Ising model on the lattice of corner-sharing octahedra, with J₁, J₂, J₃, J₄ and J₄′

The infinite lattice of corner-sharing octahedra consists of the integer points (x, y, z) with exactly one odd coordinate, with metric R² = x² + y² + z². Each site has a spin σ = ±1, and H = Σ J σᵢσⱼ, counting each pair once, with couplings labelled by symmetry class.

class | R² | example | pairs per site
1 | 2 | (1,0,0) to (0,1,0) | 4
2 | 4 | (0,1,0) to (2,1,0), ends share 2 class-1 neighbours | 2
3 | 6 | (2,1,0) to (0,0,1) | 8
4 | 8 | (−1,0,0) to (1,2,0), a site at its midpoint | 4
4′ | 8 | (0,0,1) to (2,2,1), no site at its midpoint | 2

Bound the ground-state energy per site, E₀, for (J₁, J₂, J₃, J₄, J₄′) = (−6, 5, 4, 1, 1), (−4, −3, 4, −1, 4), (8, 5, −2, −1, 2), (3, 2, −1, 3, 1) and (4, −3, −1, 1, −4).

With spatial averages C = ⟨σᵢσⱼ⟩, the energy per site is E = 4J₁C₁ + 2J₂C₂ + 8J₃C₃ + 4J₄C₄ + 2J₄′C₄′. An inequality that holds in every state of a small cluster can be averaged over all the cluster's symmetry images. That makes it a linear constraint on these moments in any configuration, periodic or not. Below, a, b, c, … are the values on a cluster's sites, in order, and brackets give the classes of their pairs. Each step adds a constraint that the last optimum violates, and minimizes E again. The steps were picked from a wider search, with the final certificate known.

For (−6, 5, 4, 1, 1), E = −24C₁ + 10C₂ + 32C₃ + 4C₄ + 2C₄′. Term by term, E ≥ −72 at the moments (C₁, C₂, C₃, C₄, C₄′) = (1, −1, −1, −1, −1).
On the triangle a (1,0,0), b (2,1,0), c (0,0,1) [ab, ac in class 1; bc in 3], ⟨(b+c−a)²⟩ = 3 − 4C₁ + 2C₃ ≥ 1, as the sum is odd, so L₁ = 1 − 2C₁ + C₃ ≥ 0. It was −2 at the last optimum; now linear programming gives E ≥ −48 at (0, −1, −1, −1, −1).
On the triangle a (1,2,0), b (0,0,1), c (2,0,1) [bc in 2; ab, ac in 3], (a+b+c)² ≥ 1 gives L₂ = 1 + C₂ + 2C₃ ≥ 0. It was −2; now E ≥ −28 at (1/2, −1, 0, −1, −1).
On (1,0,0), (1,2,0), (1,0,2) [ab, ac in 2; bc in 4′], (a+b+c)² ≥ 1 gives L₃ = 1 + 2C₂ + C₄′ ≥ 0. It was −2, but (1/4, 0, −1/2, −1, −1) still reaches −28.
On (0,−1,0), (2,1,0), (1,0,2) [ac, bc in 3; ab in 4], (a+b+c)² ≥ 1 gives L₄ = 1 + 2C₃ + C₄ ≥ 0. It was −1; now E ≥ −24 at (1/2, −1, 0, −1, 1).
The certificate is E + 24 = 12L₁ + 6L₂ + 2L₃ + 4L₄, in which no term is negative. From above, a search of periodic cells suggests σ = −1 only at (1,0,0), (0,1,0), (0,3,0), (0,0,1), (1,0,2), (0,0,3), with periods (2,0,2), (2,0,−2), (0,4,0) (12-site cell). Per cell 16 of 48, 16 of 24, 64 of 96, 32 of 48 and 16 of 24 pairs are antiparallel, and the moments are (1/3, −1/3, −1/3, −1/3, −1/3), so E₀ = −24.
Relative to the ordering energy (a uniformly random configuration’s energy minus this one’s), 24, the gap went 200%, 100%, 17%, 17%, 0, and dropping one constraint reopens it to 83% (L₁), 50% (L₂), 17% (L₃) or 17% (L₄). The simpler choice of σ = −1 only where z ≡ 0, 1 mod 4 (6-site cell) has moments (1/3, 1/3, −1/3, −1/3, −1/3), so the certificate's nonzero terms are L₂ = 2/3 and L₃ = 4/3, and it lies 6·(2/3) + 2·(4/3) = 20/3 above the lower bound.

For (−4, −3, 4, −1, 4), E = −16C₁ − 6C₂ + 32C₃ − 4C₄ + 8C₄′. With L₁ to L₄, E ≥ −50 at (0, 1, −1, 1, −1).
On (1,2,0), (0,0,1), (2,1,2) [all pairs in class 3], (a+b+c)² ≥ 1 gives L₅ = 1 + 3C₃ ≥ 0. It was −2; now E ≥ −34 at (1/3, 1, −1/3, 1, −1).
On the sites of L₃, (b+c−a)² ≥ 1 gives L₆ = 1 − 2C₂ + C₄′ ≥ 0. It was −2; now E ≥ −28 at (1/3, 0, −1/3, 1, −1).
On (−1,0,0), (1,2,0), (1,0,2) [ab, ac in 4; bc in 4′], (b+c−a)² ≥ 1 gives L₇ = 1 − 2C₄ + C₄′ ≥ 0. It was −2; now E ≥ −24 at (1/3, 0, −1/3, 0, −1).
The certificate is E + 24 = 8L₁ + 8L₅ + 3L₆ + 2L₇ + 3(1 + C₄′). Take σ = −1 only at (1,0,0), (0,1,0), (1,2,0), (0,3,0), (0,0,1), (0,2,3), with periods (2,0,0), (0,4,0), (0,0,4) (12-site cell). Per cell 16 of 48, 12 of 24, 64 of 96, 24 of 48 and 24 of 24 pairs are antiparallel, which matches the optimum, so E₀ = −24.
Relative to the ordering energy, 24, the gap went 108%, 42%, 17%, 0, and dropping one constraint reopens it to 44% (L₁), 42% (L₅), 25% (L₆) or 17% (L₇). For general couplings the multipliers are −2J₁ on L₁, (2J₁ + 8J₃)/3 on L₅, −J₂ on L₆, −2J₄ on L₇ and J₂ + 2J₄ + 2J₄′ on (1 + C₄′). Varying J₃ alone, the proof holds for J₃ ≥ 1.

For (8, 5, −2, −1, 2), E = 32C₁ + 10C₂ − 16C₃ − 4C₄ + 4C₄′. With L₁ to L₇, E ≥ −58 at (−1, −1, 1, 1, 1).
On (1,0,0), (0,1,0), (0,0,1) [all pairs in class 1], (a+b+c)² ≥ 1 gives L₈ = 1 + 3C₁ ≥ 0. It was −2; now E ≥ −110/3 at (−1/3, −1, 1, 1, 1).
On the sites of L₂, (b+c−a)² ≥ 1 gives L₉ = 1 + C₂ − 2C₃ ≥ 0. It was −2; now E ≥ −68/3 at (−1/3, 0, 1/2, 0, −1).
On (2,1,0), (1,2,0), (0,0,1) [ab in 1; ac, bc in 3], (a+b−c)² ≥ 1 gives L₁₀ = 1 + C₁ − 2C₃ ≥ 0. It was −1/3; now E ≥ −22 at (−1/3, −1/3, 1/3, 1/3, −1/3).
The certificate is E + 22 = 2L₃ + 2L₇ + 10L₈ + 6L₉ + 2L₁₀. Take σ = −1 only at (0,1,0), (1,2,0), (0,0,1), (1,2,2), (0,3,2), (0,0,3), with periods (2,0,2), (2,0,−2), (0,4,0) (12-site cell). Per cell 32 of 48, 16 of 24, 32 of 96, 16 of 48 and 16 of 24 pairs are antiparallel, which matches the optimum, so E₀ = −22.
Relative to the ordering energy, 22, the gap went 164%, 67%, 3.0%, 0, and dropping one constraint reopens it to 12% (L₃), 12% (L₇), 91% (L₈), 18% (L₉) or 3.0% (L₁₀). For general couplings the multipliers are 2J₄ + 2J₄′ on L₃, −2J₄ on L₇, (4J₁ + 2J₂ + 4J₃ − 4J₄ − 4J₄′)/3 on L₈, 2J₂ − 4J₄ − 4J₄′ on L₉ and 4J₄ + 4J₄′ − 2J₂ − 4J₃ on L₁₀. Varying J₄ alone, the proof holds for −3/2 ≤ J₄ ≤ 0. Above 0 the structure is beaten by σ = −1 only at (0,1,0), (1,2,0), (0,3,0), (0,0,1), (1,2,2), (0,0,3), with periods (2,0,2), (2,0,−2), (0,4,0) (12-site cell), with moments (−1/3, −1/3, 1/3, −1/3, −1/3).

For (3, 2, −1, 3, 1), E = 12C₁ + 4C₂ − 8C₃ + 12C₄ + 2C₄′. With L₁ to L₁₀, E ≥ −62/3 at (−1/3, −1/3, 1/3, −1, −1/3).
On (0,−1,0), (1,0,0), (2,1,0) [ab, bc in 1; ac in 4], (a+b+c)² ≥ 1 gives L₁₁ = 1 + 2C₁ + C₄ ≥ 0. It was −2/3; now E ≥ −18 at (0, 0, 1/2, −1, −1).
On the sites of L₇, (a+b+c)² ≥ 1 gives L₁₂ = 1 + 2C₄ + C₄′ ≥ 0. It was −2; now E ≥ −14 at (0, −1, 0, −1, 1).
The certificate is E + 14 = 4L₉ + 6L₁₁ + 2L₁₂ + 2(1 + C₄). Take σ = −1 only at (1,0,0), (3,0,0), (0,1,0), (0,3,0), (0,0,1), (0,0,3), with periods (2,2,2), (2,−2,2), (−2,2,2) (12-site cell). Per cell 24 of 48, 24 of 24, 48 of 96, 48 of 48 and 0 of 24 pairs are antiparallel, which matches the optimum, so E₀ = −14.
Relative to the ordering energy, 14, the gap went 48%, 29%, 0, and dropping one constraint reopens it to 29% (L₉), 29% (L₁₁) or 29% (L₁₂). The simpler choice of σ = −1 only where 2x + z ≡ 0, 3 mod 4 (6-site cell) has moments (−1/3, 1/3, 1/3, −1/3, −1/3), so the certificate's nonzero terms are L₉ = 2/3 and 1 + C₄ = 2/3, and it lies 4·(2/3) + 2·(2/3) = 4 above the lower bound.

For (4, −3, −1, 1, −4), E = 16C₁ − 6C₂ − 8C₃ + 4C₄ − 8C₄′. With L₁ to L₁₂, E ≥ −70/3 at (−1/3, 1, 1/3, −1/3, 1).
On (1,0,0), (0,0,1), (2,2,1) [ab in 1; ac in 3; bc in 4′], (a+b−c)² ≥ 1 gives L₁₃ = 1 + C₁ − C₃ − C₄′ ≥ 0. It was −2/3; now E ≥ −18 at (−1/3, 1, −1/3, −1/3, 1).
The certificate is E + 18 = 4L₁₁ + 8L₁₃ + 6(1 − C₂). Take σ = −1 only at (1,0,0), (0,1,0), (2,1,0), (1,2,0), (0,0,1), (2,0,1), (0,2,1), (2,2,1), (1,0,2), (0,1,2), (2,1,2), (1,2,2), with periods (4,0,0), (0,4,0), (0,0,4) (24-site cell). Per cell 48 of 96, 0 of 48, 96 of 192, 96 of 96 and 0 of 48 pairs are antiparallel, and the moments are (0, 1, 0, −1, 1), so E₀ = −18.
Relative to the ordering energy, 18, the gap went 30%, 0, and dropping one constraint reopens it to 7.4% (L₁₁) or 30% (L₁₃). The simpler choice of σ = −1 only at (0,1,0), (0,0,1), (0,1,2), with periods (2,0,0), (0,2,0), (0,0,4) (6-site cell) has moments (−1/3, 1, −1/3, 1/3, 1), so the certificate's nonzero term is L₁₁ = 2/3, and it lies 4·(2/3) = 8/3 above the lower bound.

The searches whose results were kept took 0.03 s, with candidate clusters and inequalities already listed.